Two-electron density-matrix bounds for the cyclopropenyl radical (C₃H₃), (5e, 5o)

The model geometry is Cs, with these bond lengths in Å: C1–C2, C2–C3 1.46; C1–C3 1.32; C1–H1, C3–H3 1.08; C2–H2 1.09. Angles: H2–C2–C1 129°, H1–C1–C2 148°. Dihedrals: C3–C2–C1–H1 178°, H2–C2–C1–C3 about 114°. H is the Coulomb Hamiltonian of 5 electrons in the 5 natural orbitals of a ²A′ CASSCF/cc-pVDZ solution, with 8 inner orbitals (5 a′, 3 a″) kept full. This finite model is defined by its integrals in double precision, and its lower bounds say nothing about the continuum.

Orbitals (Cs labels; main atomic weights):
1 (a′): σ(C2–H2); H2 1s 43%, C2 2p 35%
2 (a′): mixed; C1/C3 2p 85%, C2 2p 13%
3 (a′): on C2; C2 2p 69%, C1/C3 2p 14%
4 (a″): mixed; C1/C3 2p 100%
5 (a′): σ*(C2–H2); H2 1s 52%, C2 2p 27%

The determinant Φ with occupations |22100⟩ and unpaired spins up lies at −115.1987 hartree. E is H's lowest doublet eigenvalue, in millihartree (mEh) from there, and −E will be called the correlation energy. How closely does each positivity condition bound E, and what does it forbid?

Energy bounds are rounded outwards (lower ones down, upper ones up). The gaps and percentages that follow come from the printed numbers, and are rounded up where marked ≤ and down where marked ≥.

⟨H⟩ is linear in the one- and two-electron density matrices (the moments), so its minimum under conditions that every state obeys is a lower bound, here certified in interval arithmetic. The minimizing moments are called the optimum. With annihilators a, occupations n = a†a and their total N, ⟨B†B⟩ ≥ 0 for any linear combination B of monomials aa (D), a†a† (Q) or a†a (G). For aaa (T1) or a†aa (T2), the three-electron terms cancel in ⟨B†B + BB†⟩ ≥ 0. With S_z = S = 1/2, the sum rules are ⟨X(N↑ − 3)⟩ = ⟨X(N↓ − 2)⟩ = ⟨XS₊⟩ = 0 for X = 1 or a†a. They fix 3 ↑↑, 6 ↑↓ and 1 ↓↓ electron pairs, and 1, 6 and 3 hole pairs. The 273 distinct moments fill blocks of these sizes.
operators | A′ | A″
D, Q, ΔS_z = 0 | 17 | 8
D, Q, ΔS_z = ±1 | 6 | 4
G, ΔS_z = 0 | 34 | 16
G, ΔS_z = ±1 | 17 | 8
T1, ΔS_z = ±1/2 | 28 | 22
T1, ΔS_z = ±3/2 | 4 | 6
T2, ΔS_z = ±1/2 | 104 | 71
T2, ΔS_z = ±3/2 | 28 | 22

H couples Φ by V = 121 mEh to a function with occupations |20120⟩ that lies Δ = 747 above it, so those two alone reach about Δ/2 − √(V² + Δ²/4) = −19. Full CI (40 ²A′ functions) gives a state Ψ with the leading weights |22100⟩ 0.955, |20120⟩ 0.028, |21020⟩ 0.0082, |02102⟩ 0.0068, |12002⟩ 0.00072, |02201⟩ 0.00049 and occupations 1.984, 1.934, 0.992, 0.073, 0.017. Ψ proves E ≤ −40.7490 and is numerically exact, so a lower bound's gap to that is its own slack. Among cheaper upper bounds, CISD (24 functions) gives −39.97 and CISDT (36 functions) gives −40.02, with excitations counted by orbital occupations.

In the ladder, Pauli caps each spin orbital at one electron. An eigenvalue is the least value of a condition's mean square over B with coefficients of norm 1, and the last column has those below −10⁻⁵ of the next two conditions, at each optimum.
conditions | E ≥ | gap | gap over −E | seconds | eigenvalues
D | −1203 | 1162.251 | 2852% | 0.04 | Q −1.5, G −3.8
D+Pauli | −747 | 706.251 | 1733% | 0.04 | Q −1.0, G −2.6
DQ | −51.12 | 10.371 | 25% | 0.06 | G −0.036, T1 −0.028
DG | −41.426 | 0.677 | 1.7% | 0.08 | Q −0.0043, T1 −0.0048
DQG | −41.131 | 0.382 | 0.94% | 0.1 | T1 −0.0012, T2 −0.0018
DQG+T1 | −40.7645 | 0.0155 | 0.038% | 0.2 | T2 −0.00005
DQG+T2 | −40.7492 | 0.0002 | ≤ 0.00050% | 0.8 | –
DQG+T1+T2 | −40.7491 | 0.0001 | ≤ 0.00025% | 1.0 | –

D alone lets orbital 1 [σ(C2–H2)] hold 2.49 electrons, and Pauli closes 39% of the D gap.

The D+Pauli optimum violates Q, for example on orbital 1 [σ(C2–H2)]. For B = a†₁↑a†₁↓, B†B = (1−n₁↑)(1−n₁↓) = 1 − n₁↑ − n₁↓ + n₁↑n₁↓ has the mean 0.008 in Ψ, but −0.967 in that optimum. In all, Q closes 99% of the D+Pauli gap. Imposing this inequality alone gives E ≥ −407, or 49% of the gain from Q.

The DQ optimum violates G, for example on orbitals 2 [mixed], 3 [on C2] and 4 [mixed]. Take B₁ = a†₂↑a₄↓ and B₂ = a†₃↑a₄↓.
rounded mean of | Ψ | DQ
B₁†B₁ = (1−n₂↑)n₄↓ = n₄↓ − n₂↑n₄↓ | 0.028 | 0.026
B₂†B₂ = (1−n₃↑)n₄↓ = n₄↓ − n₃↑n₄↓ | 0.008 | 0.000
B₁†B₂ = −n₄↓a†₃↑a₂↑ | 0.015 | 0.019
For B = B₁ − B₂, the last column gives ⟨B†B⟩ = 0.026 + 0.000 − 2×0.019 = −0.012, against 0.006 in Ψ. In all, G closes 96% of the DQ gap. Imposing this 2×2 block alone gives E ≥ −50.97, or 1.5% of the gain from G. All of G on these 3 orbitals gives E ≥ −47.62, or 35% of that gain.

The DG optimum violates Q, for example on orbitals 1 [σ(C2–H2)], 2, 4 [mixed] and 5 [σ*(C2–H2)]. Take B₁ = a†₅↑a†₅↓, B₂ = a†₄↑a†₄↓, B₃ = a†₂↑a†₂↓ and B₄ = a†₁↑a†₁↓.
rounded mean of | Ψ | DG
B₁†B₁ = (1−n₅↑)(1−n₅↓) = 1 − n₅↑ − n₅↓ + n₅↑n₅↓ | 0.9911 | 0.9909
B₂†B₂ = (1−n₄↑)(1−n₄↓) = 1 − n₄↑ − n₄↓ + n₄↑n₄↓ | 0.9633 | 0.9619
B₃†B₃ = (1−n₂↑)(1−n₂↓) = 1 − n₂↑ − n₂↓ + n₂↑n₂↓ | 0.0285 | 0.0283
B₄†B₄ = (1−n₁↑)(1−n₁↓) = 1 − n₁↑ − n₁↓ + n₁↑n₁↓ | 0.0076 | 0.0079
B₁†B₂ = a₅↓a₅↑a†₄↑a†₄↓ = a†₄↑a†₄↓a₅↓a₅↑ | 0.0004 | 0.0011
B₁†B₃ = a₅↓a₅↑a†₂↑a†₂↓ = a†₂↑a†₂↓a₅↓a₅↑ | −0.0031 | −0.0074
B₁†B₄ = a₅↓a₅↑a†₁↑a†₁↓ = a†₁↑a†₁↓a₅↓a₅↑ | −0.0837 | −0.0841
B₂†B₃ = a₄↓a₄↑a†₂↑a†₂↓ = a†₂↑a†₂↓a₄↓a₄↑ | −0.1654 | −0.1651
B₂†B₄ = a₄↓a₄↑a†₁↑a†₁↓ = a†₁↑a†₁↓a₄↓a₄↑ | −0.0004 | −0.0051
B₃†B₄ = a₂↓a₂↑a†₁↑a†₁↓ = a†₁↑a†₁↓a₂↓a₂↑ | 0.0002 | −0.0018
For B = B₁ + 2B₂ + 10B₃ + 9B₄, the last column gives ⟨B†B⟩ = 0.9909 + 4×0.9619 + 100×0.0283 + 81×0.0079 + 4×0.0011 − 20×0.0074 − 18×0.0841 − 40×0.1651 − 36×0.0051 − 180×0.0018 = −0.4606, against 0.1485 in Ψ. In all, Q closes 44% of the DG gap. Imposing this 4×4 block alone gives E ≥ −41.416, or 3.4% of the gain from Q. All of Q on these 4 orbitals gives E ≥ −41.408, or 6.1% of that gain.

The DQG optimum violates T1, for example on orbitals 2, 4 [mixed] and 5 [σ*(C2–H2)]. Take B₁ = a₄↑a₂↓a₂↑ and B₂ = a₅↑a₄↓a₂↑ (braces are anticommutators).
rounded mean of | Ψ | DQG
{B₁†, B₁} = n₂↑n₂↓n₄↑ + (1−n₂↑)(1−n₂↓)(1−n₄↑) = 1 − n₂↑ − n₂↓ − n₄↑ + n₂↑n₂↓ + n₂↑n₄↑ + n₂↓n₄↑ | 0.0001 | 0.0006
{B₂†, B₂} = n₂↑n₄↓n₅↑ + (1−n₂↑)(1−n₄↓)(1−n₅↑) | 0.0001 | 0.0001
{B₁†, B₂} = [n₂↑ + (1−n₂↑)]a†₂↓a†₄↑a₅↑a₄↓ = a†₂↓a†₄↑a₅↑a₄↓ | 0.0000 | −0.0009
In the last column the cross term's size exceeds the Cauchy–Schwarz limit √(0.0006×0.0001) = 0.0002. For B = B₁ + B₂, ⟨B†B + BB†⟩ = 0.0006 + 0.0001 − 2×0.0009 = −0.0011, against 0.0002 in Ψ. In all, T1 closes 96% of the DQG gap. Imposing this 2×2 block alone gives E ≥ −41.127, or 1.1% of the gain from T1. All of T1 on these 3 orbitals gives E ≥ −41.126, or 1.4% of that gain.

The DQG optimum violates T2, for example on orbitals 2, 4 [mixed] and 5 [σ*(C2–H2)]. Take B₁ = a†₅↓a₄↑a₂↓ and B₂ = a†₅↓a₅↑a₄↓.
rounded mean of | Ψ | DQG
{B₁†, B₁} = n₂↓n₄↑(1−n₅↓) + (1−n₂↓)(1−n₄↑)n₅↓ = n₅↓ + n₂↓n₄↑ − n₂↓n₅↓ − n₄↑n₅↓ | 0.0001 | 0.0005
{B₂†, B₂} = n₄↓n₅↑(1−n₅↓) + (1−n₄↓)(1−n₅↑)n₅↓ | 0.0001 | 0.0005
{B₁†, B₂} = [(1−n₅↓) + n₅↓]a†₂↓a†₄↑a₅↑a₄↓ = a†₂↓a†₄↑a₅↑a₄↓ | 0.0000 | −0.0009
In the last column the cross term's size exceeds the Cauchy–Schwarz limit √(0.0005×0.0005) = 0.0005. For B = B₁ + B₂, ⟨B†B + BB†⟩ = 0.0005 + 0.0005 − 2×0.0009 = −0.0008, against 0.0002 in Ψ. In all, T2 closes 99.9% of the DQG gap. Imposing this 2×2 block alone gives E ≥ −41.129, or 0.5% of the gain from T2. All of T2 on these 3 orbitals gives E ≥ −41.127, or 1.0% of that gain.

T2 closes 99.4% of the DQG+T1 gap. Its eigenvalue −0.00005 at that optimum belongs to B = 0.35 n₂↓a₁↓ − 0.34 n₂↑a₁↓ − 0.27 n₅↓a₁↓ − 0.25 n₃↑a₁↓ − 0.24 a†₁↑a₂↑a₁↓ + …

The optima's moments, here and above, are uncertified. In this selection, n with no arrow counts both spins.
rounded mean of | Ψ | DQG+T1+T2 | DQG+T1 | DQG | DQ
n₁ | 1.984 | 1.984 | 1.984 | 1.983 | 1.976
n₂ | 1.934 | 1.934 | 1.934 | 1.933 | 1.928
n₃ | 0.992 | 0.992 | 0.992 | 0.992 | 0.982
n₄ | 0.073 | 0.073 | 0.074 | 0.075 | 0.090
n₅ | 0.017 | 0.017 | 0.017 | 0.017 | 0.024
a†₄↑a†₄↓a₂↓a₂↑ | −0.165 | −0.165 | −0.165 | −0.165 | −0.166
a†₅↑a†₅↓a₁↓a₁↑ | −0.084 | −0.084 | −0.084 | −0.084 | −0.126

So −40.7491 ≤ E ≤ −40.7490. CISD provably holds at least 39.97/41.131 ≥ 97.1% of the correlation energy by DQG, and 39.97/40.7491 ≥ 98.0% by DQG+T1+T2.